Temple's bound for H₅⁴⁺ as a piece of the face-centred cubic lattice

Nuclei 1–5, each of charge 1, are fixed at (0,0,1), (1,0,0), (1,0,2), (1,2,2) and (2,1,2), in units of 2/√2. An electron in ℝ³, at distances r₁, …, r₅ from them, has H = −½Δ − 1/r₁ − … − 1/r₅ in atomic units. We enclose its ground energy E from a trial function's mean ⟨H⟩ and variance σ².

Bounds are rounded outwards (lower ones down, upper ones up), and gaps come from the printed numbers. Each basis's ⟨H⟩ and Eckart's numerator are rounded up, and ρ and Eckart's denominator down.

The point group C₂ makes the sites within {1,5} and {2,4} equivalent. The distances, which the sums use unrounded, are
site | to 1 | to 2 | to 3 | to 4 | to 5 | others' charge/distance, summed | ⟨H⟩ in its 1s orbital
1 | 0 | 2 | 2 | 3.46 | 3.46 | 1.58 | −2.02
2 | 2 | 0 | 2.83 | 4 | 3.46 | 1.39 | −1.86
3 | 2 | 2.83 | 0 | 2.83 | 2 | 1.71 | −2.14

The ground state has no node, so the group leaves it unchanged, and all trial functions below are invariant too. If ρ is at most the next level of that symmetry, then ⟨(H−E)(H−ρ)⟩ ≥ 0, so E ≥ ⟨H⟩ − σ²/(ρ − ⟨H⟩) once ⟨H⟩ < ρ. Birman–Schwinger with N Sturmian shells on each of the 5 sites and a bounded tail certifies these floors under the first three such levels:
N | lowest | second | third | time
2 | −2.93 | −2.73 | −2.63 | 10 ms
4 | −2.43 | −1.90 | −1.65 | 20 ms
6 | −2.39 | −1.82 | −1.49 | 70 ms
8 | −2.39 | −1.80 | −1.46 | 0.2 s
11 | −2.378 | −1.789 | −1.447 | 2.2 s
So take ρ = −1.79.

As a first trial function u, add up
6e^(−0.6rᵢ²) + 4e^(−4rᵢ²) for i = 1,5;
3e^(−0.6rᵢ²) + 2e^(−4rᵢ²) for i = 2,4;
e^(−0.12r₃²) + 10e^(−0.6r₃²) + 5e^(−4r₃²).
With T = −½Δ and V = T − H, normalized u has ⟨T⟩ = 0.600, ⟨V⟩ = 2.911, ‖Tu‖² = 1.266, 2⟨Tu,Vu⟩ = 5.240 and ⟨V²⟩ = 9.717. So ⟨H⟩ is in [−2.311, −2.310] and σ² = ‖Hu‖² − ⟨H⟩² ≈ 1.266 − 5.240 + 9.717 − 5.341, from unrounded integrals, is at most 0.403, which gives E ≥ −2.311 − 0.403/0.52 ≥ −3.09.

Now give each site Gaussians with exponents 0.03×2.5ʲ, j = 0–31 for s, 1–10 for p, 1–6 for d and 2–4 for f, and keep their combinations of that symmetry; the interval integrals take 4.9 s. Temple uses the Ritz vector, and Lehmann's bound is Temple's maximized over the basis, which grows in j or in angular momentum, whichever gives the smaller σ². The split is the percentage of σ² within 0.1 of a site, from 0.1 to 1, and beyond 1 (uncertified).
basis | size | ⟨H⟩ | σ² ≤ | split | Temple | Lehmann | its gap/(−E)
s, j≤3 | 12 | −2.279 | 0.494 | 32/50/18 | −3.29 | −3.19 | 38%
s, j≤6 | 21 | −2.324 | 0.313 | 66/19/15 | −2.92 | −2.84 | 22%
s, j≤10 | 33 | −2.326 | 0.123 | 38/24/38 | −2.56 | −2.54 | 9.0%
sp, j≤10 | 103 | −2.3737 | 0.0483 | 87/4/9 | −2.457 | −2.452 | 3.3%
sp, j≤15 | 118 | −2.3737 | 0.0102 | 44/14/42 | −2.392 | −2.390 | 0.69%
spd, j≤15 | 196 | −2.37555 | 0.00465 | 95/2/3 | −2.3835 | −2.3833 | 0.33%
spd, j≤20 | 211 | −2.37555 | 0.000686 | 66/11/23 | −2.3768 | −2.3767 | 0.048%
spd, j≤25 | 226 | −2.375557 | 0.000285 | 18/25/57 | −2.37605 | −2.37600 | 0.019%
spdf, j≤25 | 277 | −2.375594 | 7.25×10⁻⁵ | 66/16/18 | −2.37572 | −2.37571 | 0.0049%
spdf, j≤31 | 295 | −2.3755945 | 2.97×10⁻⁵ | 17/38/45 | −2.375646 | −2.375635 | 0.0017%
In the last row Temple's bound is 2.97×10⁻⁵/0.586 ≈ 5.1×10⁻⁵ under ⟨H⟩, and beats the Sturmian floor −2.378.

Raising the top exponent from 27940 to 2.7×10⁶ divides σ² by 6.8 and lifts Temple's bound by 0.0067, while the unrounded ⟨H⟩ moves by 6×10⁻⁹. A missing cusp costs variance in proportion to (charge × ψ)² at the site. The best ψ has |ψ| = 0.29 at {1,5}, |ψ| = 0.16 at {2,4} and |ψ| = 0.44 at {3}, which, counting every site, predicts shares of 41%, 12% and 47%; within 0.1 of the sites, the row spd, j≤15 has 41%, 13% and 46%.

Leaving out some of the 295 functions moves the two unrounded bounds as follows:
left out | ⟨H⟩ rises by | Lehmann falls by
j>10 | 5.5×10⁻⁶ | 0.066
exponents up to 0.075 | 2.9×10⁻⁷ | 2.1×10⁻⁶
p | 0.0018 | 0.015
d | 0.0011 | 0.0045
f | 3.7×10⁻⁵ | 0.00029
those on {1,5} | 0.019 | 0.086
those on {2,4} | 0.0061 | 0.0038
those on {3} | 0.018 | 0.010

The second level's floor from N = 2, −2.73, is under E itself and can't serve as ρ. With ρ = −1.9 from N = 4, Temple's last gap would be 6.2×10⁻⁵ in place of 5.1×10⁻⁵. Ignoring symmetry, ρ couldn't exceed the first excited level, about −2.029 (uncertified), which would widen the gap at least 1.6-fold. Lehmann's method with two levels under ρ = −1.45 gives E ≥ −2.375621. Its floor for the second level of this symmetry, with the second Ritz value, puts that level in [−1.783817, −1.783717], which is [0.59177, 0.59191] above E. By Eckart's inequality, at most (⟨H⟩ − E)/(ρ − E) ≤ 2.7×10⁻⁵/0.585 ≤ 4.7×10⁻⁵ of the last Ritz vector's squared norm lies outside the true state. Altogether −2.375621 ≤ E ≤ −2.3755945.